Charge transfer with three strictly correlated electrons on 7 sites of a face-centred cubic lattice

A finite lattice model has three electrons, at most one per site. With coordinates in units of 1/√2, the sites are A (1,1,0), B (1,0,1), C (1,2,1), D (0,2,2), E (1,3,2), F (2,4,2), G (1,2,3). The Coulomb pair energy 60/r is rounded to w = 60, 42, 35, 30, 27, 23, 20 at squared distances r² = 1, 2, 3, 4, 5, 7, 9. For 0 ≤ x ≤ 0.8 the mean occupations are ρ = A 0.2, B 1 − x, C 0.1 + x, D 0.1 + x, E 0.4, F 0.8 − x, G 0.4. A plan is a mixture of configurations (lists of occupied sites) with these means, and V(x) is the least mean repulsion of any plan.

The pair energies are
   B  C  D  E  F  G
A 60 60 35 30 23 27
B    42 35 27 20 30
C       60 60 35 42
D          60 30 60
E             60 60
F                35

Lower bounds. For a potential u on the sites, let c be the least of repulsion minus summed u over the 35 configurations. Averaging over a plan gives V(x) ≥ c + Σ u_i ρ_i(x), a line of slope u_C + u_D − u_B − u_F. Each u below is optimal at the stated x, and a configuration that attains c is in brackets.
1. At x = 0, u = (10, 10, 22, 10, 32, 0, 10) has c = 117 − 52 = 65 (ABE) and Σuρ = 32 + 22x, so V ≥ 97 + 22x.
2. At x = 0.8, u = (30, 12, 85, 63, 55, 0, 37) has c = 155 − 178 = −23 (ACD) and Σuρ = 69.6 + 136x, so V ≥ 46.6 + 136x.
3. Lines 1 and 2 cross at x ≈ 0.44, where u = (5, 2, 42, 35, 37, 0, 22) has c = 125 − 77 = 48 (ADE) and Σuρ = 34.3 + 75x, so V ≥ 82.3 + 75x.
4. Lines 1 and 3 cross at x ≈ 0.28, where u = (2, 2, 29, 17, 32, 0, 17) has c = 117 − 51 = 66 (AEG) and Σuρ = 26.6 + 44x, so V ≥ 92.6 + 44x.
5. Lines 2 and 3 cross at x ≈ 0.59, where u = (7, 4, 59, 52, 52, 0, 37) has c = 125 − 111 = 14 (ADE) and Σuρ = 52.1 + 107x, so V ≥ 66.1 + 107x.
6. Lines 3 and 4 cross at x ≈ 0.33, where u = (5, 2, 37, 30, 37, 0, 22) has c = 125 − 72 = 53 (ADE) and Σuρ = 33.3 + 65x, so V ≥ 86.3 + 65x.
7. Lines 3 and 5 cross at x ≈ 0.51, where u = (5, 2, 55, 50, 50, 0, 37) has c = 125 − 105 = 20 (ADE) and Σuρ = 48.3 + 103x, so V ≥ 68.3 + 103x.
8. Lines 2 and 5 cross at x ≈ 0.67, where u = (15, 12, 67, 60, 52, 0, 37) has c = 125 − 127 = −2 (ADE) and Σuρ = 63.3 + 115x, so V ≥ 61.3 + 115x.

Upper bounds. At both ends, and wherever the highest line changes, a plan attains it:
x = 0: 0.4 BFG + 0.2 ABE + 0.2 BEF + 0.1 BCF + 0.1 BDF costs 0.4·85 + 0.2·117 + 0.2·107 + 0.1·97 + 0.1·85 = 97.
Lines 1 and 4, x = 4.4/22 = 0.2: 0.3 BCF + 0.3 BDF + 0.2 AEG + 0.2 BEG costs 0.3·97 + 0.3·85 + 0.2·117 + 0.2·117 = 101.4.
Lines 4 and 6, x = 6.3/21 = 0.3: 0.4 BDF + 0.2 AEG + 0.2 BCE + 0.1 BCG + 0.1 CFG costs 0.4·85 + 0.2·117 + 0.2·129 + 0.1·114 + 0.1·112 = 105.8.
Lines 6 and 3, x = 4/10 = 0.4: 0.2 ADE + 0.2 BCG + 0.2 BDF + 0.2 CFG + 0.1 BCE + 0.1 BDE costs 0.2·125 + 0.2·114 + 0.2·85 + 0.2·112 + 0.1·129 + 0.1·122 = 112.3.
Lines 3 and 7, x = 14/28 = 0.5: 0.3 BCG + 0.2 ADE + 0.2 BDE + 0.2 CDF + 0.1 CFG costs 0.3·114 + 0.2·125 + 0.2·122 + 0.2·125 + 0.1·112 = 119.8.
Lines 7 and 5, x = 2.2/4 = 0.55: 0.3 BCG + 0.25 CDF + 0.2 ADE + 0.15 BDE + 0.05 CDG + 0.05 CEG costs 0.3·114 + 0.25·125 + 0.2·125 + 0.15·122 + 0.05·162 + 0.05·162 = 124.95.
Lines 5 and 8, x = 4.8/8 = 0.6: 0.2 ADE + 0.2 BCG + 0.2 CDF + 0.2 CDG + 0.1 BCE + 0.1 BDE costs 0.2·125 + 0.2·114 + 0.2·125 + 0.2·162 + 0.1·129 + 0.1·122 = 130.3.
Lines 8 and 2, x = 14.7/21 = 0.7: 0.4 CDG + 0.2 ADE + 0.2 BCE + 0.1 BCD + 0.1 CDF costs 0.4·162 + 0.2·125 + 0.2·129 + 0.1·137 + 0.1·125 = 141.8.
x = 0.8: 0.4 CDG + 0.2 CDE + 0.1 ACD + 0.1 ADE + 0.1 BCD + 0.1 BCE costs 0.4·162 + 0.2·180 + 0.1·155 + 0.1·125 + 0.1·137 + 0.1·129 = 155.4.
Mixing neighbouring plans attains it in between, so V is exact throughout. Its greatest sag below its end-to-end chord is 13.9, and relative to that the largest gap was 63% with 2 lines, 18% with 3 or 4, 4.9% with 5 and 4.2% with 6 or 7.

At a kink two potentials are optimal, so their difference stops a combination of counts n from fluctuating:
x | slope | in every optimal plan
0.2 | 22 → 44 | 15n(AB) + 7n(EF) = 22
0.3 | 44 → 65 | 13n(D) + 8n(C) + 5n(EG) + 3n(A) = 13, and also n(ACD) = 1
0.4 | 65 → 75 | n(CD) = 1
0.5 | 75 → 103 | 15n(DG) + 13n(CE) = 28
0.55 | 103 → 107 | n(C) − n(FG) = 0
0.6 | 107 → 115 | n(EFG) = 1
0.7 | 115 → 136 | 6n(C) + 5n(A) + n(DE) = 7, and also n(AC) = 1
For any bias b between 75 and 103, V(x) − bx is least at x = 0.5.